Quantum energy of scalar vibrations on the CdSO₄ net at T = 1/2

The infinite CdSO₄ net has sites A and B in each cell (r₁,r₂,r₃). The bonds are A–A(0,1,0), A–B, A–B(0,0,−1), B–B(1,0,0) and their translates, where a bare letter means cell 0. Each site has one displacement u, with mass 4 on A and 1 on B and a pinning energy (1/2)u². Bonds have energy ½κ(u − u′)², with κ = 1 on every bond. With ħ and Boltzmann's constant 1, bound W, the excess of the quantum over the classical mean energy per mode.

Bounds are rounded outwards (lower ones down, upper ones up), and the gaps between them come from the printed numbers.

W is the mean of g = T(y coth y − 1), y = √x, over the eigenvalues x = ω² of D, the matrix of force constants with each row divided by the mass of its site. As a sum of 2Tx/(x + ν²) over Matsubara frequencies ν, g(x) has derivatives of alternating sign. The absolute entries of D map the site weights (1, 4) to (15/4, 30), at most 15/2 times as much, so x ≤ 15/2, and pinning gives x ≥ 1/4.

Site A has two springs to mass 4 and two springs to mass 1, so Dᵢᵢ = 5/4 and (D²)ᵢᵢ = (5/4)² + 2×1/16 + 2×1/4 = 35/16.
Site B has two springs to mass 4 and two springs to mass 1, so Dᵢᵢ = 5 and (D²)ᵢᵢ = 5² + 2×1/4 + 2×1 = 55/2.

For k = 0, 1, …, the moments mₖ = ⟨xᵏ⟩ begin 1, 25/8, 475/32, 10675/128, 257347/512, 6442375/2048, 165223189/8192. The means of (15/2 − x)xᵏ begin 35/8, 275/32, 3575/128, 62903/512, 1278035/2048, 28048061/8192. Those of (x − 1/4)xᵏ begin 23/8, 225/16, 1275/16, 15417/32, 1546257/512, 79390407/4096, and with both factors 15/2, 825/32, 927/8, 303783/512.

A Gauss, Radau or Lobatto rule replaces the spectrum by a few weighted nodes with the same moments up to order K, fixing none, one or both ends of x's range as nodes. The others are the roots of a polynomial that is orthogonal under the weight which vanishes at those ends. The rule integrates a Hermite interpolant of g, whose remainder has one sign, so rules with a node at 1/4 give lower bounds and the others upper bounds.
K = 1: Lobatto gives (35/58) g(1/4) + (23/58) g(15/2) ≈ 0.025 + 0.349, so W ≥ 0.374.
   Gauss gives g(25/8), so W ≤ 0.437.
K = 2: Radau gives (325/854) g(1/4) + (529/854) g(225/46) ≈ 0.015599 + 0.391897, so W ≥ 0.4074.
   Radau gives (49/62) g(55/28) + (13/62) g(15/2) ≈ 0.2302 + 0.1847, so W ≤ 0.4149.
K = 3: Lobatto gives (275/986) g(1/4) + (128/221) g(55/16) + (107/754) g(15/2) ≈ 0.011432 + 0.274324 + 0.124995, so W ≥ 0.41075.
   Gauss, from the roots of 104x² − 758x + 825, gives 0.612265 g(1.3317) + 0.387735 g(5.9567) ≈ 0.12518 + 0.28653, so W ≤ 0.41171.
K = 4: Radau, from the roots of 5350x² − 45144x + 72525, gives 0.17644 g(1/4) + 0.5073429 g(2.158862) + 0.3162162 g(6.279269) ≈ 0.0072320 + 0.1607186 + 0.2433990, so W ≥ 0.41134.
   Radau, from the roots of 13200x² − 81232x + 75295, gives 0.5409600 g(1.136976) + 0.3756927 g(5.016963) + 0.08334732 g(15/2) ≈ 0.09550 + 0.24255 + 0.07341, so W ≤ 0.41146.
K = 5: Lobatto, from the roots of 372080x² − 2662480x + 3403639, gives 0.1200 g(1/4) + 0.48714817 g(1.6664753) + 0.32982138 g(5.4891901) + 0.0630303 g(15/2) ≈ 0.0049186 + 0.1223169 + 0.2286540 + 0.0555174, so W ≥ 0.411406.
   Gauss, from the roots of 5562400x³ − 63835200x² + 200170322x − 141873975, gives 0.47495 g(0.99974) + 0.2986064 g(3.850271) + 0.226444 g(6.62619) ≈ 0.074320 + 0.155469 + 0.181633, so W ≤ 0.411422.

Gaps are relative to the last row's midpoint, W ≈ 0.411.
K | W ≥ | W ≤ | gap/W
6 | 0.4114168 | 0.4114183 | 0.00036%
7 | 0.41141742 | 0.41141762 | 4.9×10⁻⁵%
These rules and 16 exact moments took 0.06 s. The Wigner–Kirkwood series begins 25/48 − 95/576 + 305/3456 − 257347/4838400 ≈ 0.3910. At K = 6, knowing only x ≤ 15 gives W ≤ 0.4114193, and having no ceiling W ≤ 0.4114213, which multiply the gap by 1.7 and 3.0. A floor of 0 in place of 1/4 gives W ≥ 0.4114166, which multiplies it by 1.1.

Taking diagonal elements on A alone, with moments 1, 5/4, 35/16, 395/64, 6731/256, 142895/1024, …, bounds its kinetic energy per coordinate: 0.344360127 ≤ ⟨p²/2m⟩ ≤ 0.344360161, where classically it is 1/4.